The 1sσ level of FB¹³⁺ at R = 0.8 bohr

An electron in ℝ³ has H = −½Δ − 9/r_A − 5/r_B in atomic units, with A and B fixed 0.8 apart. In ξ = (r_A+r_B)/0.8 and η = (r_B−r_A)/0.8, 1sσ has axial angular momentum m = 0, no node in ξ and no node in η. We enclose the 1sσ eigenvalue E.

Bounds are rounded outwards (lower ones down, upper ones up). Gaps and percentages come from the printed numbers, unless stated otherwise.

At R = 0 the level is the 1s state of charge 14, at −98. At large R, 1sσ becomes A's n = 1 parabolic state with n₁ = 0, n₂ = 0, at −81/2. The multipole series −81/2 − 5/R estimates −46.750, without proof.

With E = −(25/8)p², 2r_Ar_B(H−E) splits into
X = −∂(ξ²−1)∂ + p²(ξ²−1) − 11.2ξ on ξ > 1 and Y = −∂(1−η²)∂ + p²(1−η²) − 3.2η on |η| < 1.
Let α be X's lowest eigenvalue, and β Y's lowest. Both grow with p, and they cancel at the p of 1sσ. So any p and λ with α ≥ λ ≥ −β prove E ≥ −(25/8)p², and the reverse inequalities prove the reverse.

For a lower bound take p = 3.9 and λ = −3.9, and put ν = 11.2/2p = 56/39 and x = 7.8(ξ−1). Expand in Laguerre functions, f = e^(−x/2) Σ cₖLₖ(x). X is the diagonal 15.6(k+1/2) − ν(ν−1) − 11.2, plus D†D with D = x d/dx + x/2 − 17/39. D†D is a sum of squares that link neighbouring k. Dropping the squares that reach k ≥ 2 can only lower X + 3.9. It leaves a diagonal tail ≥ 31.0 and this form, exact in the proof and rounded here:
−0.1259c₀² + 15.47c₁² + (0.4359c₀ + c₁)².
Gaussian elimination, here and below on the exact form, gives the pivots 0.0641 (c₀), 13.5 (c₁). Each negative one counts an eigenvalue under λ, and with no negative pivot, α ≥ −3.9.

On series Σ (2l+1)uₗPₗ(η) of Legendre polynomials, Y − 3.9 has the form Σ [(2l+1)(l²+l−7.1)uₗ² + 3.2(l+1)(uₗ−uₗ₊₁)² + 15.21(l+1)(l+2)(uₗ−uₗ₊₂)²/(2l+3)]. Dropping the squares that reach l ≥ 6 leaves a tail ≥ 34.9 and this symmetric 6×6 band matrix:
l | diagonal | to l+1 | to l+2 | pivot
0 | 6.24 | −3.2 | −10.14 | 6.24
1 | 12.55 | −6.4 | −18.25 | 10.9
2 | 46.71 | −9.6 | −26.07 | 17.9
3 | 108.8 | −12.8 | −33.8 | 31.2
4 | 171.0 | −16 | – | 36.0
5 | 301.7 | – | – | 107
With no negative pivot, β ≥ 3.9 and E ≥ −(25/8)(3.9)² ≥ −47.6.

For an upper bound keep every square, but set the coefficients with k ≥ 2 or l ≥ 6 to zero, which can only raise α and β. At p = 3.85, λ = −3.9 and ν = 16/11, X + 3.9 gives
−0.2612c₀² + 15.14c₁² + (0.4545c₀ + c₁)² + (−0.5455c₁)²,
which is about −0.055 at (c₀, c₁) = (1, 0), so α < −3.9. Y − 3.9 gives Σ [(2l+1)(l²+l−7.1)uₗ² + 3.2(l+1)(uₗ−uₗ₊₁)² + 14.8225(l+1)(l+2)(uₗ−uₗ₊₂)²/(2l+3)], which is about −69 at (u₀, u₁, u₂, u₃, u₄, u₅) = (50, 35, 19, 8, 3, 1). So β < 3.9 and E < −46.3.

Keeping N Laguerre and L Legendre terms, and tuning p, gives these bounds on E. The spreads are the distances between the two bounds on α, and on β, at the true p.
N | L | α spread | β spread | lower | upper | gap/(−E) | time
0 | 0 | – | – | −159 | none | – | 6 ms
2 | 2 | 0.0002 | 9 | −132 | −35 | 207% | 7 ms
2 | 4 | 0.0002 | 2 | −62.0 | −45.6 | 35% | 9 ms
2 | 6 | 0.0002 | 0.06 | −47.09 | −46.75 | 0.73% | 6 ms
2 | 8 | 0.0002 | 0.0004 | −46.7776 | −46.7738 | 0.0081% | 6 ms
3 | 10 | 2×10⁻⁶ | 1×10⁻⁶ | −46.774156 | −46.774139 | 3.6×10⁻⁵% | 7 ms
4 | 12 | 3×10⁻⁸ | 1×10⁻⁹ | −46.77414135 | −46.77414118 | 3.6×10⁻⁷% | 7 ms
The first row, with no squares, solves 2p + 5.6/p − 31.36/p² = 14.4. With long cuts but one whole group of squares omitted, the bound is −119 without p²(1−η²) (154% too low), −49.8 without 3.2(1−η) (6.5% too low) and −47.78 without D†D (2.2% too low). The estimate −46.750 was 0.052% too high.

Uncertified, the eigenfunctions of X and Y for 1sσ have ⟨ξ⟩ = 1.136, ⟨ξ²⟩ = 1.310, ⟨η⟩ = 0.857 and ⟨η²⟩ = 0.755. So ⟨1/r_A⟩ = (5/2)(1.136 + 0.857)/(1.310 − 0.755) = 8.98, ⟨1/r_B⟩ = (5/2)(1.136 − 0.857)/(1.310 − 0.755) = 1.26. Their unrounded values give ⟨−½Δ⟩ = 40.4 and, by the virial theorem, dE/dR = 7.9.

Changing B's charge at R = 0.8, cuts that reach a gap of 0.01% before rounding give:
Z_B | p | N | L | E
0 | 3.6 | 1 | 8 | [−40.503, −40.499]
1.25 | 3.7 | 2 | 8 | [−42.067, −42.063]
2.5 | 3.7 | 2 | 8 | [−43.634, −43.630]
3.75 | 3.8 | 2 | 8 | [−45.204, −45.200]
5 | 3.9 | 2 | 8 | [−46.778, −46.773]
6.25 | 3.9 | 2 | 8 | [−48.355, −48.351]
7.5 | 4.0 | 2 | 8 | [−49.939, −49.934]
The lowest m = 0 level is concave in Z_B, with slope −⟨1/r_B⟩, so the chords beside 5 prove 1.25 ≤ ⟨1/r_B⟩ ≤ 1.27.